A rational local energy for a quartic-plus-sextic potential in three dimensions

(a) A particle in three dimensions has H = −∇² + V with V = 2r⁶ − r⁴/4 (ħ²/2m = 1). E₀ is its lowest energy with angular momentum ℓ = 3. Bound E₀ by Barta's inequality, with a polynomial factor in the positive function, and by a trial state.
(b) As in (a), with V = 2r⁶ − r⁴/2.

Bounds are rounded outwards (lower ones down, upper ones up). Gaps and percentages come from the rounded numbers as printed.

(a) Writing ψ = r³Yf(r), with Y a spherical harmonic, makes f a radial function in 9 dimensions, with ∇²f = f″ + 8f′/r and weight r⁸.

If f > 0 and U = Hf/f, the energy of any gf is ∫f²(g′² + Ug²) with the same weight, so E₀ ≥ inf U.

Take f = φ = e^(−3r²/2). Then
  f′/φ = −3r
  ∇²f/φ = 9r² − 27
  U = 2r⁶ − r⁴/4 − 9r² + 27
  U − 77/4 = 2r⁶ − r⁴/4 − 9r² + 31/4 = (r² − 5/4)²(2r² + 15/4) + (r² − 11/8)² ≥ 0
so E₀ ≥ 77/4 = 19.25.

Take f = (1 + r²)φ with φ = e^(−13r²/6). Then
  f′/φ = −13r³/3 − 7r/3
  ∇²f/φ = 169r⁴/9 − 338r²/9 − 21
  U = (2r⁸ + 7r⁶/4 − 685r⁴/36 + 338r²/9 + 21)/(1 + r²)
  (r² + 1)(U − 20) = 2r⁸ + 7r⁶/4 − 685r⁴/36 + 158r²/9 + 1 = r²(r² − 31/20)²(2r² + 159/20) + (731/900)(r² − 1)² + 641r²/8000 + 169/900 ≥ 0
so E₀ ≥ 20.

Take f = (1 + r²/2 + 3r⁴/2)φ with φ = e^(−11r²/4). Then
  f′/φ = −33r⁵/4 + 13r³/4 − 9r/2
  ∇²f/φ = 363r⁶/8 − 1001r⁴/8 + 121r²/2 − 81/2
  U = (3r¹⁰ + 5r⁸/8 − 87r⁶/2 + 999r⁴/8 − 121r²/2 + 81/2)/(1 + r²/2 + 3r⁴/2)
  (3r⁴ + r² + 2)(U − 64/3) = 6r¹⁰ + 5r⁸/4 − 87r⁶ + 743r⁴/4 − 427r²/3 + 115/3 = (r² − 2/3)²[6r²(r² − 3/2)² + (109/4)(r² − 5/3)² + 665/918] + (968/459)(r² − 95/66)² ≥ 0
so E₀ ≥ 64/3 > 21.33.

Upper bound. The mean energy of any trial state is at least E₀. The state f = e^(−ar²/2) has ⟨rⁿ⁺²⟩/⟨rⁿ⟩ = (n + 9)/(2a), and kinetic energy 9a/2. So ⟨H⟩ = 9a/2 + 1287/(4a³) − 99/(16a²), which has a minimum near a = 3.78, and a = 4 gives E₀ ≤ 18 + 1287/256 − 99/256 = 1449/64 < 22.65.

A more flexible state does better. Take f = (1 + 10r²/3)φ with φ = e^(−5r²/2), so that f′/φ = 5r/3 − 50r³/3. Averaging over the normalized φ², ⟨rⁿ⁺²⟩/⟨rⁿ⟩ = (n + 9)/10, so ⟨r²⟩ = 9/10, ⟨r⁴⟩ = 99/100, ⟨r⁶⟩ = 1287/1000, ⟨r⁸⟩ = 3861/2000 and ⟨r¹⁰⟩ = 65637/20000. Then
  norm = ⟨100r⁴/9 + 20r²/3 + 1⟩ = 11 + 6 + 1 = 18
  kinetic = ⟨2500r⁶/9 − 500r⁴/9 + 25r²/9⟩ = 715/2 − 55 + 5/2 = 305
  potential = ⟨200r¹⁰/9 + 95r⁸/9 + r⁶/3 − r⁴/4⟩ = 7293/100 + 8151/400 + 429/1000 − 99/400 = 93489/1000
and E₀ ≤ (305 + 93489/1000)/18 < 22.14.

So 21.33 ≤ E₀ ≤ 22.14, a gap of 3.7% of the height above the bottom of the well (22.0). Numerically (uncertified) E₀ ≈ 22.037. On the same scale the lower bounds 19.25, 20.00 and 21.33 miss it by 13%, 9.3% and 3.2%, and the upper bounds 22.65 and 22.14 by 2.8% and 0.47%.

(b) Take f = φ = e^(−3r²/2). Then
  f′/φ = −3r
  ∇²f/φ = 9r² − 27
  U = 2r⁶ − r⁴/2 − 9r² + 27
  U − 113/6 = 2r⁶ − r⁴/2 − 9r² + 49/6 = (r² − 4/3)²(2r² + 10/3) + (3/2)(r² − 11/9)² ≥ 0
so E₀ ≥ 113/6 > 18.83.

Take f = (1 + r²)φ with φ = e^(−13r²/6). Then
  f′/φ = −13r³/3 − 7r/3
  ∇²f/φ = 169r⁴/9 − 338r²/9 − 21
  U = (2r⁸ + 3r⁶/2 − 347r⁴/18 + 338r²/9 + 21)/(1 + r²)
  (r² + 1)(U − 98/5) = 2r⁸ + 3r⁶/2 − 347r⁴/18 + 808r²/45 + 7/5 = r²(r² − 19/12)²(2r² + 47/6) + (37/72)(r² − 33/20)² + 59r²/4320 + 3/3200 ≥ 0
so E₀ ≥ 98/5 = 19.6.

Take f = (1 + 3r²/4 + 7r⁴/4)φ with φ = e^(−11r²/4). Then
  f′/φ = −77r⁵/8 + 23r³/8 − 4r
  ∇²f/φ = 847r⁶/16 − 2255r⁴/16 + 429r²/8 − 36
  U = (7r¹⁰/2 + 5r⁸/8 − 821r⁶/16 + 2247r⁴/16 − 429r²/8 + 36)/(1 + 3r²/4 + 7r⁴/4)
  (7r⁴ + 3r² + 4)(U − 251/12) = 14r¹⁰ + 5r⁸/2 − 821r⁶/4 + 1246r⁴/3 − 1109r²/4 + 181/3 = (r² − 7/4)²[14r²(r² − 1/2)² + (131/2)(r² − 571/1048)² + 5425/50304] + (1/2)(r² − 365/384)² + 983/294912 ≥ 0
so E₀ ≥ 251/12 > 20.91.

Upper bound. The state f = e^(−ar²/2) has ⟨rⁿ⁺²⟩/⟨rⁿ⟩ = (n + 9)/(2a), and kinetic energy 9a/2. So ⟨H⟩ = 9a/2 + 1287/(4a³) − 99/(8a²), which has a minimum near a = 3.73, and a = 4 gives E₀ ≤ 18 + 1287/256 − 99/128 = 5697/256 < 22.26.

A more flexible state does better. Take f = (1 + 5r²)φ with φ = e^(−5r²/2), so that f′/φ = 5r − 25r³. Averaging over the normalized φ², ⟨rⁿ⁺²⟩/⟨rⁿ⟩ = (n + 9)/10, so ⟨r²⟩ = 9/10, ⟨r⁴⟩ = 99/100, ⟨r⁶⟩ = 1287/1000, ⟨r⁸⟩ = 3861/2000 and ⟨r¹⁰⟩ = 65637/20000. Then
  norm = ⟨25r⁴ + 10r² + 1⟩ = 99/4 + 9 + 1 = 139/4
  kinetic = ⟨625r⁶ − 250r⁴ + 25r²⟩ = 6435/8 − 495/2 + 45/2 = 4635/8
  potential = ⟨50r¹⁰ + 15r⁸/2 − 3r⁶ − r⁴/2⟩ = 65637/400 + 11583/800 − 3861/1000 − 99/200 = 696861/4000
and E₀ ≤ (4635/8 + 696861/4000)/(139/4) < 21.69.

So 20.91 ≤ E₀ ≤ 21.69, a gap of 3.6% of the height above the bottom of the well (21.6). Numerically (uncertified) E₀ ≈ 21.583. On the same scale the lower bounds 18.83, 19.60 and 20.91 miss it by 13%, 9.2% and 3.1%, and the upper bounds 22.26 and 21.69 by 3.1% and 0.50%.